A particle in a polyiamond of 17 triangles

▲A ▼B ▲C ▼D ▲E ▼F ·· ··
▼G ▲H ▼I ▲J ▼K ▲L ▼M ▲N
·· ·· ·· ▼O ▲P ▼Q ·· ··

These equilateral triangles of side 1 are joined along their common edges. Bound the lowest eigenvalue λ₁ of the continuum −∇² with hard walls. Which corners limit the accuracy?

Bounds are rounded outwards (lower ones down, upper ones up), and the tabulated levels μ are rounded down. Gaps come from the printed bounds.

The area is 17√3/4, so Faber–Krahn gives λ₁ ≥ 2.468. Along the three lattice directions, chord lengths ℓ are at most (4, 3, 3) in J and K; (3, 3, 3) in E; (4, 3, 2) in I and L. Each chord costs at least π²/ℓ², |∇ψ|² is 2/3 of the three squared derivatives' sum, and no triangle, listed or not, has a smaller Σ1/ℓ² than the first, so λ₁ ≥ (2π²/3)(1/16 + 1/9 + 1/9) ≥ 1.873.

Crouzeix–Raviart functions are linear on each triangle and match only at edge midpoints. Their lowest level μ obeys μu = 16u − 4s, where s sums u over the other edges of an edge's two triangles. By Collatz–Wielandt, the largest s/u for any positive u on the 19 inner edges bounds μ from below:

edge | u | s | s/u ≤
AB | 16 | 11 + 40 = 51 | 3.188
AG | 11 | 16 + 19 = 35 | 3.182
BC | 40 | 16 + 48 + 67 = 131 | 3.275
CD | 48 | 40 + 67 + 50 = 157 | 3.271
CI | 67 | 40 + 48 + 51 + 81 = 220 | 3.284
DE | 50 | 48 + 39 + 77 = 164 | 3.280
EF | 39 | 50 + 77 = 127 | 3.257
EK | 77 | 50 + 39 + 89 + 75 = 253 | 3.286
GH | 19 | 11 + 51 = 62 | 3.264
HI | 51 | 67 + 19 + 81 = 167 | 3.275
IJ | 81 | 67 + 51 + 89 + 59 = 266 | 3.284
JK | 89 | 77 + 81 + 59 + 75 = 292 | 3.281
JO | 59 | 81 + 89 + 24 = 194 | 3.289
KL | 75 | 77 + 89 + 39 + 41 = 246 | 3.280
LM | 39 | 75 + 41 + 12 = 128 | 3.283
LQ | 41 | 75 + 39 + 20 = 134 | 3.269
MN | 12 | 39 | 3.250
OP | 24 | 59 + 20 = 79 | 3.292
PQ | 20 | 41 + 24 = 65 | 3.250

So μ ≥ 16 − 4×79/24 = 17/6, from OP. Liu's bound 1/λ₁ ≤ 1/μ + (0.1893h)² allows for what such functions miss on triangles of side h. With h = 1 it gives λ₁ ≥ 2.572. From above, take a continuous piecewise linear ψ with these values on the lattice with h = 1/2, where dots lie on the wall:

     ·   ·   ·   ·   ·   ·   ·
   ·   5   9  11  10   5   ·
 ·   4  10  15  17  13   ·   ·   ·
   ·   5  10  15  17  11   4   1   ·
     ·   ·   ·  11  12   7   ·   ·   ·
               ·   6   5   ·
                 ·   ·   ·

With Σψ² = 2303 and Σψψ′ = 5397 over neighbouring pairs, λ₁ ≤ 32(6909 − 5397)/(6909 + 5397) ≤ 3.932. On finer meshes, the same two methods give:

h | edges | μ | lower | upper | gap/upper | time
1/2 | 89 | 3.280 | 3.186 | 3.925 | 19% | 10 ms
1/4 | 382 | 3.4319 | 3.405 | 3.650 | 6.7% | 20 ms
1/8 | 1580 | 3.488 | 3.481 | 3.567 | 2.4% | 50 ms
1/16 | 6424 | 3.509 | 3.507 | 3.539 | 0.90% | 0.4 s (also bounding λ₂ to λ₅)

The finest mesh also proves λ₂ ≥ ρ = 6.2. For a normalized trial state u of energy Λ < ρ and a field σ with div σ = −Λu, let η² = ∫|σ − ∇u|². Lehmann–Goerisch gives 1/λ₁ ≤ 1/Λ + ρη²/(Λ²(ρ − Λ)).

degree | triangles | η² | lower | upper Λ | gap/upper | time
2 | 68 | 0.053 | 3.44 | 3.57 | 3.6% | 20 ms
4 | 68 | 0.013 | 3.501 | 3.531 | 0.85% | 20 ms
2 | 144, graded | 0.0089 | 3.510 | 3.5311 | 0.60% | 30 ms
4 | 220, graded | 6.1×10⁻⁵ | 3.52285 | 3.52300 | 0.0043% | 50 ms

At a corner of angle θ, ψ grows as r to the power 180°/θ. With degree 4 and no grading, the small triangles that touch singular corners hold these shares of η²:

corner shared by | angle | exponent | share
EFKLM | 300° | 3/5 | 78.8%
HIJO | 240° | 3/4 | 18.0%
LMNQ | 240° | 3/4 | 2.6%
the other six together | – | – | 0.3%

The rest of the mesh holds 0.3%.